Density-matrix conditions for a C₁₀H₁₀ dication with one square in the Hubbard model

The neutral parent is C₁₀H₁₀, with the SMILES C=CC=C1C(=C)C(=C)C1=C. Its 10 carbons, numbered in that order, have one π orbital each, and the 10 bonds are 1–2–3–4–5–6, 7–8, 9–10, 4–9, 5–7 and 7–9. The Hamiltonian is H = −Σ tᵢⱼhᵢⱼ + U Σ nᵢ↑nᵢ↓, where hᵢⱼ = Σσ (c†ᵢσ cⱼσ + h.c.) hops along a bond. The hopping tᵢⱼ is 0.9 on 2–3, 4–5, 4–9, 5–7 and 7–9, and 1.1 on the other bonds, with U = 2.

We bound E₀, the lowest energy of this finite lattice model with eight π electrons and any spin, by minimizing ⟨H⟩ under conditions that every two-electron density matrix obeys. The dual solutions are verified in interval arithmetic.

Bounds are rounded outwards (lower ones down, upper ones up). Gaps, gains and their percentages come from the printed numbers.

The Hückel levels are ±2.347, ±1.536, ±1.100, ±0.908 and ±0.447, so eight free electrons close a shell below a gap of 0.461. The best determinant found, which breaks spin symmetry with |n↑ − n↓| up to 0.36, gives E₀ ≤ −8.5380 and a Lanczos vector of spin 0 over 44,100 determinants gives E₀ ≤ −9.1646, a correlation energy of 0.6266.

Averaged over spin rotations and the symmetry (5↔9, 6↔10), the one- and two-electron density matrices have 1526 distinct entries, which fix ⟨H⟩ and are tied by ⟨Σnᵢ⟩ = 8 and ⟨c†c(Σnᵢ − 8)⟩ = 0. Condition D asks for ⟨A†A⟩ ≥ 0 for every combination A of products cc, which gives blocks of 55 singlet and 45 triplet pairs. Alone, it lets all 28 electron pairs take the ground state of two electrons with the one-body terms divided by 7. That energy is at least −0.5954 for a singlet and −0.5547 for a triplet, so E₀ ≥ 28×(−0.5954) = −16.6712. This puts 7.09 electrons in one orbital.

Q does the same for c†c†, and G for c†c less a constant, with 100 charge and 100 spin operators. T1 and T2 ask for ⟨A†A + AA†⟩ ≥ 0 with A made of ccc or of c†cc, in which three-electron terms cancel. Here their terms lie on at most two atoms or on one of the 14 connected triples. Symmetry splits the blocks further.

conditions | largest block | seconds | E₀ ≥ | gap/correlation energy
DQ | 39 | 3.4 | −10.256 | 174%
DG | 68 | 7.6 | −9.338 | 28%
DQG | 68 | 8.5 | −9.2833 | 19%
DQG + T1 | 76 | 10 | −9.2643 | 16%
DQG + T2 terms within a bond | 68 | 8.7 | −9.2833 | 19%
DQG + T2 terms on any two atoms | 188 | 14 | −9.2578 | 15%
DQG + T1 + T2 | 236 | 25 | −9.2264 | 9.9%

The optima found violate the missing conditions by these lowest eigenvalues, for A with a unit vector of coefficients over distinct products of spin orbitals.

optimum | Q (singlet, triplet) | G (charge, spin) | T1 (spin ½, 3/2) | T2 (spin ½, 3/2)
D | −2.8, −2.8 | −4.6, −21 | −2.6, −2.2 | −14, −14
DQ | imposed | −0.18, −0.25 | −0.057, −0.023 | −0.26, −0.23
DG | −0.078, −0.0013 | imposed | −0.036, ≥ 0 | −0.035, −0.0077
DQG | imposed | imposed | −0.0059, ≥ 0 | −0.011, −0.0041
DQG + T1 | imposed | imposed | imposed | −0.0087, −0.0048

A most violated T2 operator at the DQG optimum has 3%, 70% and 27% of its weight on one, two and three atoms. Of the 0.0569 that T1 and T2 gain together, T1 alone brings 33% and T2 within bonds 0%. Taking one block out of DQG lowers its unrounded bound by 0.202 for G's spin block, 0.145 for D's singlets, 0.055 for Q's singlets, 0.030 for G's charge block and 0.013 for D's triplets, and by under 0.001 for Q's triplets. Some of the uncertified optimal moments compare with the symmetry-averaged trial state's as follows.

moment | DQ | DQG | all five | trial state
⟨n₁⟩ | 0.762 | 0.763 | 0.761 | 0.761
⟨n₂⟩ | 0.855 | 0.861 | 0.863 | 0.868
⟨n₃⟩ | 0.741 | 0.730 | 0.726 | 0.716
⟨n₄⟩ | 0.792 | 0.794 | 0.796 | 0.794
⟨n₅⟩ | 0.856 | 0.854 | 0.855 | 0.858
⟨n₁↑n₁↓⟩ | 0.024 | 0.062 | 0.069 | 0.072
⟨n₂↑n₂↓⟩ | 0.054 | 0.120 | 0.127 | 0.131
⟨n₃↑n₃↓⟩ | 0.022 | 0.070 | 0.077 | 0.080
⟨n₄↑n₄↓⟩ | 0.037 | 0.091 | 0.101 | 0.110
⟨n₅↑n₅↓⟩ | 0.054 | 0.120 | 0.128 | 0.135
⟨h₁₂⟩ | 1.442 | 1.431 | 1.447 | 1.463
⟨h₂₃⟩ | 1.014 | 1.039 | 1.030 | 1.028
⟨h₃₄⟩ | 1.114 | 1.120 | 1.137 | 1.131
⟨h₄₅⟩ | 0.782 | 0.797 | 0.804 | 0.808
⟨h₅₆⟩ | 1.393 | 1.371 | 1.384 | 1.397
⟨S₁·S₂⟩ | −0.553 | −0.301 | −0.299 | −0.303
⟨S₂·S₃⟩ | −0.274 | −0.154 | −0.140 | −0.135
⟨S₃·S₄⟩ | −0.317 | −0.166 | −0.168 | −0.160
⟨S₄·S₅⟩ | −0.151 | −0.079 | −0.080 | −0.078
natural occupation 3 | 1.935 | 1.874 | 1.884 | 1.903
natural occupation 4 | 1.843 | 1.793 | 1.834 | 1.884
natural occupation 5 | 0.065 | 0.178 | 0.152 | 0.110
natural occupation 6 | 0.056 | 0.078 | 0.070 | 0.063

As U varies, the first three rungs give these lower bounds.

U | best determinant | trial spin | E₀ ≤ | DQ | DG | DQG | last gap/correlation energy
−4 | −20.174 | 0 | −21.423 | −113.126 | −21.754 | −21.727 | 24%
1 | −10.146 | 0 | −10.313 | −10.755 | −10.353 | −10.341 | 17%
2 | −8.5380 | 0 | −9.1646 | −10.256 | −9.338 | −9.2833 | 19%
4 | −6.183 | 0 | −7.593 | −9.764 | −8.181 | −8.026 | 31%
8 | −4.464 | 0 | −6.063 | −9.381 | −7.324 | −7.038 | 61%
16 | −3.967 | 0 | −5.032 | −9.136 | −6.866 | −6.489 | 137%